Adding strictly correlated electrons to 8 sites of a triangular lattice

A finite lattice model has any number of electrons, at most one per site. Along two unit vectors at 60°, the sites are A (1,0), B (2,0), C (1,1), D (0,2), E (1,2), F (2,2), G (0,3), H (1,3):

  A B
   C
  D E F
   G H

The Coulomb pair energy 120/r is rounded to w = 120, 69, 60, 45, 40 at squared distances r² = 1, 3, 4, 7, 9. For 0 ≤ x ≤ 0.9 the mean occupations are ρ = A x, B 0.1 + x, C 0.5, D 0.5, E 0.6, F 0.1 + x, G 0.1 + x, H 0.3. A plan is a mixture of configurations (lists of occupied sites) with these means, and V(x) is the least mean repulsion of any plan.

The pair energies are
    B   C   D   E   F   G   H
A 120 120  69  60  45  45  40
B     120  60  69  60  45  45
C         120 120  69  69  60
D             120  60 120  69
E                 120 120 120
F                      69 120
G                         120

Lower bounds. For a potential u on the sites, let c be the least of repulsion minus summed u over the 256 configurations. Averaging over a plan gives V(x) ≥ c + Σ u_i ρ_i(x), a line of slope u_A + u_B + u_F + u_G. Each u below is optimal at the stated x, and a configuration that attains c is in brackets.
1. At x = 0, u = (118, 114, 189, 189, 231, 167, 151, 171) has c = 174 − 474 = −300 (ADF) and Σuρ = 422.1 + 550x, so V ≥ 122.1 + 550x.
2. At x = 0.9, u = (399, 414, 498, 429, 489, 396, 399, 385) has c = 1191 − 2535 = −1344 (ABCDFG) and Σuρ = 993.3 + 1608x, so V ≥ −350.7 + 1608x.
3. Lines 1 and 2 cross at x ≈ 0.45, where u = (219, 234, 309, 291, 351, 240, 276, 234) has c = 417 − 1044 = −627 (ACFG) and Σuρ = 655.8 + 969x, so V ≥ 28.8 + 969x.
4. Lines 1 and 3 cross at x ≈ 0.22, where u = (210, 210, 290, 258, 309, 211, 234, 229) has c = 417 − 945 = −528 (ACFG) and Σuρ = 593.6 + 865x, so V ≥ 65.6 + 865x.
5. Lines 2 and 3 cross at x ≈ 0.59, where u = (289, 304, 388, 360, 420, 309, 335, 303) has c = 772 − 1676 = −904 (ABDEH) and Σuρ = 811.7 + 1237x, so V ≥ −92.3 + 1237x.
6. Lines 1 and 4 cross at x ≈ 0.18, where u = (129, 129, 209, 209, 260, 162, 185, 180) has c = 249 − 598 = −349 (ADE) and Σuρ = 466.6 + 605x, so V ≥ 117.6 + 605x.
7. Lines 3 and 4 cross at x ≈ 0.35, where u = (210, 225, 300, 258, 342, 240, 243, 234) has c = 417 − 993 = −576 (ACFG) and Σuρ = 625.2 + 918x, so V ≥ 49.2 + 918x.
8. Lines 3 and 5 cross at x ≈ 0.45, where u = (279, 294, 378, 360, 420, 309, 345, 303) has c = 693 − 1587 = −894 (ABDFG) and Σuρ = 806.7 + 1227x, so V ≥ −87.3 + 1227x.
9. Lines 2 and 5 cross at x ≈ 0.70, where u = (289, 304, 388, 360, 420, 332, 349, 340) has c = 772 − 1713 = −941 (ABDEH) and Σuρ = 826.5 + 1274x, so V ≥ −114.5 + 1274x.
10. Lines 1 and 6 cross at x ≈ 0.08, where u = (129, 129, 204, 204, 250, 175, 162, 175) has c = 249 − 583 = −334 (ADE) and Σuρ = 453.1 + 595x, so V ≥ 119.1 + 595x.
11. Lines 4 and 7 cross at x ≈ 0.31, where u = (210, 215, 294, 262, 332, 230, 243, 234) has c = 417 − 977 = −560 (ACFG) and Σuρ = 616.2 + 898x, so V ≥ 56.2 + 898x.
12. Lines 2 and 9 cross at x ≈ 0.71, where u = (375, 390, 474, 414, 474, 363, 426, 394) has c = 1147 − 2422 = −1275 (ABCFGH) and Σuρ = 964.5 + 1554x, so V ≥ −310.5 + 1554x.
13. Lines 4 and 11 cross at x ≈ 0.28, where u = (210, 215, 290, 258, 309, 230, 220, 234) has c = 417 − 950 = −533 (ACFG) and Σuρ = 596.1 + 875x, so V ≥ 63.1 + 875x.
14. Lines 2 and 12 cross at x ≈ 0.74, where u = (390, 405, 489, 429, 489, 363, 441, 394) has c = 1273 − 2608 = −1335 (ABCEGH) and Σuρ = 991.5 + 1599x, so V ≥ −343.5 + 1599x.

Upper bounds. At both ends, and wherever the highest line changes, a plan attains it:
x = 0: 0.4 DE + 0.2 CE + 0.2 CH + 0.1 BDH + 0.1 CFG costs 0.4·120 + 0.2·120 + 0.2·60 + 0.1·174 + 0.1·207 = 122.1.
Lines 1 and 10, x = 3/45 = 1/15: 4/15 CE + 4/15 DE + 1/6 BDH + 1/6 CFG + 1/15 AEH + 1/15 CDH costs (4/15)·120 + (4/15)·120 + (1/6)·174 + (1/6)·207 + (1/15)·220 + (1/15)·249 = 4763/30.
Lines 10 and 6, x = 1.5/10 = 0.15: 0.25 BDE + 0.25 CFG + 0.15 AEH + 0.15 CDH + 0.1 CE + 0.1 DE costs 0.25·249 + 0.25·207 + 0.15·220 + 0.15·249 + 0.1·120 + 0.1·120 = 208.35.
Lines 6 and 4, x = 52/260 = 0.2: 0.3 BDE + 0.3 CFG + 0.1 ADE + 0.1 AEH + 0.1 CDH + 0.1 CEH costs 0.3·249 + 0.3·207 + 0.1·249 + 0.1·220 + 0.1·249 + 0.1·300 = 238.6.
Lines 4 and 13, x = 2.5/10 = 0.25: 0.35 BDE + 0.25 CFG + 0.1 ACFG + 0.1 ADEH + 0.1 CEH + 0.05 AEH + 0.05 CDH costs 0.35·249 + 0.25·207 + 0.1·417 + 0.1·478 + 0.1·300 + 0.05·220 + 0.05·249 = 281.85.
Lines 13 and 11, x = 6.9/23 = 0.3: 0.3 BDE + 0.2 ACFG + 0.2 CFG + 0.1 ADEH + 0.1 BDEH + 0.1 CEH costs 0.3·249 + 0.2·417 + 0.2·207 + 0.1·478 + 0.1·483 + 0.1·300 = 325.6.
Lines 11 and 7, x = 7/20 = 0.35: 0.3 ACFG + 0.25 BDEH + 0.2 BDE + 0.1 CFG + 0.05 ADEF + 0.05 CEG + 0.05 CEH costs 0.3·417 + 0.25·483 + 0.2·249 + 0.1·207 + 0.05·474 + 0.05·309 + 0.05·300 = 370.5.
Lines 7 and 3, x = 20.4/51 = 0.4: 0.4 ACFG + 0.3 BDEH + 0.1 BDE + 0.1 BDEF + 0.1 CEG costs 0.4·417 + 0.3·483 + 0.1·249 + 0.1·489 + 0.1·309 = 416.4.
Lines 3 and 8, x = 116.1/258 = 0.45: 0.35 ACFG + 0.3 BDEH + 0.15 BCEG + 0.1 ADEF + 0.05 BDEF + 0.05 BDFG costs 0.35·417 + 0.3·483 + 0.15·543 + 0.1·474 + 0.05·489 + 0.05·414 = 464.85.
Lines 8 and 5, x = 5/10 = 0.5: 0.3 ACFG + 0.3 BDEH + 0.1 ABDFG + 0.1 ACEFG + 0.1 BCEG + 0.1 BDEF costs 0.3·417 + 0.3·483 + 0.1·693 + 0.1·837 + 0.1·543 + 0.1·489 = 526.2.
Lines 5 and 9, x = 22.2/37 = 0.6: 0.3 ACEFG + 0.2 ABDFG + 0.2 BCFG + 0.2 BDEH + 0.1 ABDEH costs 0.3·837 + 0.2·693 + 0.2·432 + 0.2·483 + 0.1·772 = 649.9.
Lines 9 and 12, x = 196/280 = 0.7: 0.3 ABEFG + 0.3 BCDFG + 0.2 ABDEH + 0.1 ACEFG + 0.1 ACFGH costs 0.3·753 + 0.3·792 + 0.2·772 + 0.1·837 + 0.1·757 = 777.3.
Lines 12 and 14, x = 33/45 = 11/15: 4/15 ABEFG + 4/15 BCDFG + 1/6 ABDEH + 1/6 ACEFG + 1/15 ABCFGH + 1/15 ABDFGH costs (4/15)·753 + (4/15)·792 + (1/6)·772 + (1/6)·837 + (1/15)·1147 + (1/15)·1087 = 829.1.
Lines 14 and 2, x = 7.2/9 = 0.8: 0.2 ABCFGH + 0.2 ABDEFG + 0.2 ABEFG + 0.2 BCDFG + 0.1 ABDEH + 0.1 ACEFG costs 0.2·1147 + 0.2·1182 + 0.2·753 + 0.2·792 + 0.1·772 + 0.1·837 = 935.7.
x = 0.9: 0.4 ABDEFG + 0.3 ABCFGH + 0.1 ABCEFG + 0.1 ABEFG + 0.1 BCDFG costs 0.4·1182 + 0.3·1147 + 0.1·1251 + 0.1·753 + 0.1·792 = 1096.5.
Mixing neighbouring plans attains it in between, so V is exact throughout. Its greatest sag below its end-to-end chord is 144.45, and relative to that the largest gap was 65% with 2 lines, 26% with 3 or 4, 3.7% with 5, 2.5% with 6 to 8, 1.4% with 9 to 11 and 0.35% with 12 or 13.

At a kink two potentials are optimal, so their difference stops a combination of counts n from fluctuating:
x | slope | in every optimal plan
1/15 | 550 → 595 | 19n(E) + 15n(BCD) + 11n(AG) + 8n(F) + 4n(H) = 34, and also n(ABCDEG) = 2
0.15 | 595 → 605 | 23n(G) + 10n(E) + 5n(CDH) − 13n(F) = 15
0.2 | 605 → 865 | 81n(ABC) + 49n(DEFGH) = 179
0.25 | 865 → 875 | 19n(F) + 5n(BH) − 14n(G) = 5, and also n(BFH) = 1
0.3 | 875 → 898 | 23n(EG) + 4n(CD) = 27
0.35 | 898 → 918 | 5n(BEF) + 3n(C) − 2n(D) = 8, and also n(BCEF) = 2
0.4 | 918 → 969 | 11n(DG) + 3n(ABCE) = 17
0.45 | 969 → 1227 | 23n(CDEFGH) + 20n(AB) = 89
0.5 | 1227 → 1237 | n(ABC) − n(G) = 1
0.6 | 1237 → 1274 | 37n(H) + 23n(F) + 14n(G) = 37, and also n(FH) = 1
0.7 | 1274 → 1554 | 86n(ABC) + 77n(G) + 54n(DEH) + 31n(F) = 334, and also n(ABC) = 2
11/15 | 1554 → 1599 | n(ABCDEG) = 4
0.8 | 1599 → 1608 | 11n(F) + 3n(ABC) − 3n(H) − 14n(G) = 3
For any bias b between 1274 and 1554, V(x) − bx is least at x = 0.7. Of the slope's overall rise of 1058, the kinks where the total number is sharp carry 260 at x = 0.2 (three electrons), 258 at x = 0.45 (four electrons) and 280 at x = 0.7 (five electrons).